Two strictly correlated electrons in a dome-shaped cloud with an exponential core

In continuous three-dimensional space, two electrons have a density ρ that is the sum of a part ∝ exp(−2r), holding 0.5, and a part ∝ √(1 − r²/16) for r < 4, holding 1.5. Pairs at distance d repel with w = 1/d. V is the least mean repulsion of any plan, a joint distribution of the two positions with density ρ.

Bounds on the repulsion are rounded outwards (lower ones down, upper ones up). Gaps come from the printed numbers.

The distance is at most r₁ + r₂, with equality on opposite sides of the centre. Its mean is therefore at most ∫rρ ≈ 0.5·1.5 + 1.5·2.716 = 4.824, and as w is falling and convex, V ≥ w(∫rρ) ≥ 0.207. Placing the second electron at −r₁ gives V ≤ ∫ρ/(4r) ≤ 0.285. Convexity also makes it best to match small radii with large ones, since swapping partners brings two distances closer together whenever one pair has both larger radii. With N(r) the mean number within r, the optimal plan has N(r₁) = t and N(r₂) = 2 − t, for t uniform in (0, 1). The two radii meet at r = 2.53.

To bound its energy, cut t into K equal slices. Since w is convex, a pair's mean repulsion in a slice is at least w at its mean distance (Jensen), and at most the chord of w there, drawn across all distances that the positions' ranges allow (w at the least, if they are unbounded). For K = 5, with the chords from unrounded radii:
t | inner radius | outer radius | mean distance | repulsion ≥ | ≤
0 to 0.2 | 0 to 0.998 | 3.62 to ∞ | 0.6784 + 3.805 | 0.2230 | 0.2766
0.2 to 0.4 | 0.998 to 1.46 | 3.34 to 3.62 | 1.238 + 3.477 | 0.2120 | 0.2134
0.4 to 0.6 | 1.46 to 1.86 | 3.08 to 3.34 | 1.669 + 3.212 | 0.2048 | 0.2059
0.6 to 0.8 | 1.86 to 2.22 | 2.81 to 3.08 | 2.044 + 2.949 | 0.2002 | 0.2011
0.8 to 1 | 2.22 to 2.53 | 2.53 to 2.81 | 2.38 + 2.67 | 0.1980 | 0.1988

Averaging over the slices, with the last upper bound standing for V in gap/V:
K | V ≥ | V ≤ | gap/V | time
1 | 0.207 | 0.396 | 91% | <0.01 s
2 | 0.207 | 0.259 | 25% | <0.01 s
5 | 0.20760 | 0.21916 | 5.6% | 0.02 s
20 | 0.20768 | 0.20930 | 0.78% | 0.05 s
100 | 0.20769 | 0.20806 | 0.18% | 0.2 s
500 | 0.207716 | 0.207774 | 0.028% | 1 s

The dual certificate is the Kantorovich potential u, with u′(r) = w′(r + f), where f is the partner's radius, and u(∞) = 0. Then u(r₁) + u(r₂) − w(d) is greatest on the plan, where it equals 0.420, so V = ∫ρu − 0.420. Uncertified values:
r | N(r) | f | w(r + f) | u(r) | u(f)
0.27 | 0.010 | 3.98 | 0.235 | 0.410 | 0.245
0.52 | 0.049 | 3.87 | 0.228 | 0.397 | 0.251
0.86 | 0.149 | 3.69 | 0.220 | 0.380 | 0.260
1.2 | 0.282 | 3.50 | 0.213 | 0.364 | 0.269
1.6 | 0.465 | 3.26 | 0.206 | 0.346 | 0.280
1.9 | 0.619 | 3.06 | 0.202 | 0.334 | 0.288
2.1 | 0.731 | 2.91 | 0.200 | 0.326 | 0.294
2.4 | 0.915 | 2.65 | 0.198 | 0.314 | 0.304
2.6 | 1.048 | 2.46 | 0.198 | 0.306 | 0.312
2.9 | 1.263 | 2.11 | 0.200 | 0.294 | 0.325
3.3 | 1.567 | 1.53 | 0.207 | 0.278 | 0.349
3.7 | 1.856 | 0.847 | 0.220 | 0.260 | 0.380